Certified bond orders and spin densities of a seven-site cluster with 17 bonds in the extended Hubbard model

The seven sites have one orbital each, and the 17 bonds are 1–2–…–7, 1–3, 1–5, 1–6, 2–5, 2–6, 3–5, 3–6, 3–7, 4–6, 4–7 and 5–7. The Hamiltonian is H = −t Σ hᵢⱼ + U Σ nᵢ↑nᵢ↓ + V Σ (nᵢ − 1)(nⱼ − 1), where hᵢⱼ = Σσ (c†ᵢσ cⱼσ + h.c.) hops along a bond. Here t = −1, U = 8 and V = 3 on the bonds, so energies are in units of |t|.

Consider the lowest state of this finite lattice model with eight electrons and total spin S = Sᶻ = 1, or the equal mixture if there are several. We bound its expectation values of 10 local operators X, such as h₃₅, Sᶻ₃, n₃↑n₃↓ and S₁·S₂. A bond's order is ⟨hᵢⱼ⟩/2.

Bounds are rounded outwards (lower ones down, upper ones up, after a tiny safety margin that can shift even round values). Ratios and percentages come from the printed numbers.

The one-electron levels are −2, −1 (four times), 1 and 5, so eight free electrons leave an open shell, with six in the four orbitals at −1. A Lanczos vector of spin 1 over 735 determinants shows that the lowest triplet has ⟨H⟩ ≤ 1.0707, against 2.1631 for the best determinant found, a correlation energy of 1.0924. So that triplet's ⟨X⟩ lies between the least and greatest values over all moments that obey its ceiling on ⟨H⟩, make ⟨A†B⟩ a positive semidefinite matrix, and have ⟨A†Z⟩ = 0 for Z = Σnᵢ − 8 and the total Sᶻ − 1 and S⁺. They are also invariant under the 48 permutations of the sites that preserve H. A and B run over 1, cᵢσ, nᵢ, nᵢ↑nᵢ↓, cᵢ↑cᵢ↓ and the spins Sᵢ and the families below, together with adjoints, spin-rotated images and i ↔ j.

level | added | moments | ⟨H⟩ ≥ | room under the ceiling | room/correlation energy | seconds for all X
1 | nᵢ↓cᵢ↑ on the 7 sites | 67 | −1.3434 | 2.4141 | 221% | 1.8
2 | c†c and cc on all 21 pairs (the D, Q and G conditions); Sᶻᵢcⱼ↑ + S⁻ᵢcⱼ↓ on the 17 bonds | 239 | 0.8239 | 0.2468 | 23% | 12
3 | nᵢcⱼ↑ on the 17 bonds; c†ⱼ↓cᵢ↑cᵢ↓ on the 17 bonds; Sᶻᵢcₖ↑ + S⁻ᵢcₖ↓ on the 4 pairs i, k two bonds apart | 493 | 0.9872 | 0.0835 | 7.6% | 35
4 | stationarity conditions, ⟨[H, A†B]⟩ = 0, true of any eigenstate, for A and B of the form cᵢ↑ or nᵢ↓cᵢ↑ | 495 | 0.9936 | 0.0771 | 7.1% | 35

Each end of each interval on ⟨X⟩ has its own verified certificate.

X | level 1 | level 2 | level 3 | level 4 | symmetry-averaged trial state
h₁₂ | [−1.76, 0.76] | [−1.38, −0.66] | [−1.318, −0.902] | [−1.245, −0.984] | −1.238
h₁₃ | [−0.58, −0.07] | [−0.556, −0.413] | [−0.545, −0.468] | [−0.533, −0.479] | −0.523
h₃₅ | [−1.25, 0.48] | [−0.36, 0.08] | [−0.233, 0.009] | [−0.199, −0.047] | −0.073
h₃₅ − h₁₂ | [−1.52, 1.98] | [0.39, 1.40] | [0.721, 1.289] | [0.821, 1.181] | 1.165
Sᶻ₁ | [−0.06, 0.38] | [−0.035, 0.110] | [−0.028, 0.050] | [−0.023, 0.045] | −0.022
Sᶻ₃ | [−0.17, 0.42] | [0.187, 0.380] | [0.267, 0.370] | [0.274, 0.364] | 0.362
n₁↑n₁↓ | [0.00, 0.57] | [0.198, 0.370] | [0.253, 0.351] | [0.268, 0.333] | 0.324
n₃↑n₃↓ | [−0.01, 0.68] | [0.034, 0.207] | [0.059, 0.145] | [0.073, 0.137] | 0.080
S₁·S₂ | [−0.67, 0.67] | [−0.38, −0.09] | [−0.336, −0.178] | [−0.313, −0.187] | −0.290
S₃·S₅ | [−0.36, 0.61] | [0.022, 0.189] | [0.084, 0.172] | [0.089, 0.163] | 0.157

Level 2 proves that ⟨h₃₅⟩ > ⟨h₁₂⟩. No level proves that the spin density on site 1 is negative, as in the trial state. Subtracting level 4's intervals of h₃₅ and h₁₂ would give [0.785, 1.198], 1.15 times as wide as bounding the difference itself. Stationarity narrows the intervals by 13% for Sᶻ₃ up to 37% for h₁₂.

A worse trial state raises the ceiling. At level 3 the interval for h₁₂ then grows like this:

ceiling raised by | room | interval | width/√room
0 | 0.0835 | [−1.318, −0.902] | 1.4
0.08 | 0.1635 | [−1.370, −0.782] | 1.5
0.3 | 0.3835 | [−1.453, −0.530] | 1.5
1 | 1.0835 | [−1.591, 0.034] | 1.6

From the first row to the third, the width goes as the room to the power 0.52, near the ½ expected if the least energy at fixed ⟨X⟩ is quadratic in ⟨X⟩.